Weighted clusters for the spin-1 Heisenberg model on the frustrated bilayer kagome lattice, J = (0.6, −1, 1)

Spins 1 sit on the infinite frustrated bilayer kagome lattice. Its 2D cell has six sites (A1 to A6), and A3(−1,1) is A3 shifted by (−1,1) cells. Each cell's 27 bonds form three symmetry classes:
class 1, J₁ = 0.6: A1–A3, A1–A3(−1,1), A1–A5, A1–A5(0,1), A2–A4, A2–A4(1,−1), A2–A6, A2–A6(1,0), A3–A5, A3–A5(1,0), A4–A6, A4–A6(0,1) (in a layer, making separate nets)
class 2, J₂ = −1: A1–A4, A2–A3, A5–A6 (rungs, making dimers)
class 3, J₃ = 1: A1–A2, A1–A2(−1,1), A1–A6, A1–A6(0,1), A2–A5, A2–A5(1,0), A3–A4, A3–A4(1,−1), A3–A6, A3–A6(1,0), A4–A5, A4–A5(0,1) (diagonals between the layers, making a connected net)
H = Σ J Sᵢ·Sⱼ counts each bond once, with ħ = 1. Bound the ground-state energy per site, e.

Bounds are rounded outwards (lower ones down, upper ones up). Unless stated otherwise, gaps and percentages come from the printed numbers.

Let c₁, c₂, c₃ be the means of ⟨S·S⟩ over each class. Then e = 1.2 c₁ − 0.5 c₂ + 2c₃. Adding angular momenta shows −c₂ ≥ −1 on a bond, 4c₃ ≥ −5 on a four-arm star (A1, A2, A6, A6(0,1), A2(−1,1)) and 6c₁ + 3c₂ + 6c₃ ≥ −6 on a 6-site simplex (A1, A2, A3, A4, A5, A6). Multiplying by 1.1, 0.2 and 0.2 and summing gives e ≥ −3.3000.

Any state bounds e from above. These repeat a unit along the given cell vectors, perhaps with commuting or disjoint gates on top, so that interval arithmetic can evaluate them on the infinite lattice.
optimized unit | repeated by | e ≤
six unentangled spins | (1,0) (0,1) | −2.1 + 10⁻⁶
six spins with 27 commuting gates exp(−iθSᶻSᶻ), one a bond, in local axes | (1,0) (0,1) | −2.3160
one 10-site and one 8-site cluster | (1,0) (1,−3) | −2.2462
one 10-site and one 8-site cluster joined by four 3-site and two 2-site gates | (1,0) (1,−3) | −2.3138

For Anderson's cluster bound, spread one cell's total couplings, 7.2 for c₁, −3 for c₂ and 12 for c₃, over the matching terms in a cluster, to make an operator W. Averaged over its symmetry copies, ⟨W⟩ = 6e in the ground state, so e ≥ λ/6 for its lowest eigenvalue λ. The weights can be tuned, and other terms added with weights that cancel over equivalent places, since neither changes that average. These are six of 43 clusters tried with tuned weights, each the best trade-off of bound and simplicity in its size range, except V, picked as a weaker contrast:
I, a tetrahedron: A1, A2, A5, A6
II, a 5-site simplex: A1, A2, A4, A5, A6
III, a 5-site simplex with two of its 13 neighbours: A1, A2, A4, A5, A6, A5(1,0), A1(1,−1)
IV, a 6-site simplex with two of its twelve neighbours: A1, A2, A3, A4, A5, A6, A5(1,0), A1(1,−1)
V, a tetrahedron with four of its ten neighbours: A1, A2, A3, A4, A5(1,0), A5(0,1), A6(1,0), A6(0,1)
VI, a class-2 bond with its eight neighbours: A1, A4, A2, A3, A5, A6, A5(0,1), A6(0,1), A2(−1,1), A3(−1,1)

The table has certified lower bounds on e, with the number of free weights in brackets. The gap is from a row's best bound to the best trial state's energy, relative to that energy's magnitude, 2.3160.
cluster | sites | bonds by class | equal weights | tuned weights | added pair terms | added four-site terms | gap | seconds
I | 4 | 2+1+3 | −3.6368 | −3.1198 (1) | −2.9623 (2) | none free | 28% | <0.1
II | 5 | 4+2+4 | −3.3697 | −2.9200 (3) | −2.9200 (6) | −2.9200 (7) | 26% | 0.1
III | 7 | 5+2+6 | −3.1383 | −2.7449 (5) | −2.7002 (10) | −2.6988 (14) | 17% | 0.6
IV | 8 | 9+3+8 | −2.8811 | −2.7394 (9) | −2.6986 (18) | −2.6593 (51) | 15% | 6
V | 8 | 6+4+6 | −4.5913 | −4.5248 (3) | −4.5248 (6) | −4.5248 (16) | 95% | 0.7
VI | 10 | 12+5+12 | −2.6506 | −2.6106 (3) | −2.5919 (6) | not run | 12% | 6
On VI, tuned weights close 12% of the gap from −2.6506 and added pair terms 5.6%. The 7 sites of III beat the 8 of V by 1.826.

Number the sites of VI from 1 to 10. Each row's terms share its weight evenly.
for | terms | equal weight | mean in a ground state of that W | tuned weight
c₁ | 1–4, 1–5, 1–7, 1–10, 2–3, 2–6, 2–8, 2–9 | 4.8 | −0.353 | 4.8
c₁ | 3–6, 4–5, 7–10, 8–9 | 2.4 | −1.151 | 2.4
c₂ | 1–2 | −0.6 | 0.991 | −4.84
c₂ | 3–4, 5–6, 7–8, 9–10 | −2.4 | 0.984 | 1.84
c₃ | 1–3, 1–6, 1–8, 1–9, 2–4, 2–5, 2–7, 2–10 | 8 | −0.395 | 9.58
c₃ | 3–5, 4–6, 7–9, 8–10 | 4 | −1.333 | 2.42
Equal weights let c₃ be −1.333 on 3–5 but −0.395 on the equivalent 1–3. Tuning gives these two terms the weights 0.61 and 1.2, and both means become −0.682 in a mixture of the tuned W's lowest states. For total Sᶻ = 0, 1, 2, 3, 4, W's lowest levels are −15.6634, −15.6634, −15.6634, −15.6634, −15.6606, and no other sector goes below the least of them. With these rounded weights, interval Cholesky factorization proves W ≥ −15.6634, so e ≥ −2.6106.

That optimum still tells apart operators that the lattice makes equivalent. Added terms equalize the sets (a) and (b) in turn, each the best of up to four tried, using two of the three further free weights.
set | added terms | mean just before its turn | weight
(a) | (S·S)² on 1–3, 1–6, 1–8, 1–9, 2–4, 2–5, 2–7, 2–10 | 1.599 | 1.49
(a) | (S·S)² on 3–5, 4–6, 7–9, 8–10 | 1.431 | −1.49
(b) | (S·S)² on 1–2 | 1.005 | −3.54
(b) | (S·S)² on 3–4, 5–6, 7–8, 9–10 | 1.009 | 3.54
The six earlier weights are now 6.57, 0.63, −3.2, 0.2, 9.16, 2.84. With this rounding, W ≥ −15.5592, so e ≥ −2.5932, a gain of 0.0174. With unrounded weights, the two steps bring 92% and 8% of the gain. The table's −2.5919 comes from a separate certificate, with all six free weights tuned to seven decimals.

The best lower bound is the table's entry for VI with added pair terms, whose certificate isn't printed. So −2.5919 ≤ e ≤ −2.3160, which is 0.2160 to 0.4919 below the unentangled state's −2.1.
uncertified mean | optimum of cluster VI | best trial state | difference × coefficient in e
c₁ | −0.6386 | −0.5411 | 0.1170
c₂ | 0.9875 | 0.9926 | −0.0026
c₃ | −0.6659 | −0.5852 | 0.1614
The last column adds up to 0.2758, which differs from cluster VI's gap of 0.2759 owing to rounding.

Retuning cluster IV, without added terms, at other values of J₁ gives these bounds, beside its uncertified means:
J₁ | e ≥ | c₁ | c₂ | c₃
0 | −2.1149 | 0.41 | −0.12 | −1.09
0.2 | −2.2124 | −0.57 | 0.91 | −0.77
0.4 | −2.4638 | −0.67 | 0.99 | −0.72
0.8 | −3.0193 | −0.70 | 1.00 | −0.70
1 | −3.2992 | −0.70 | 1.00 | −0.70
1.4 | −3.8590 | −0.70 | 1.00 | −0.70
Used as a trial state at another J₁, the original ground state has energy e + (2c₁)(J₁ − 0.6), which can't be below that row's bound. Since e ≤ −2.3160, J₁ = 1.4 gives c₁ ≥ (−3.8590 + 2.3160)/1.6 ≥ −0.965 and J₁ = 0 gives c₁ ≤ (−2.1149 + 2.3160)/(−1.2) ≤ −0.167.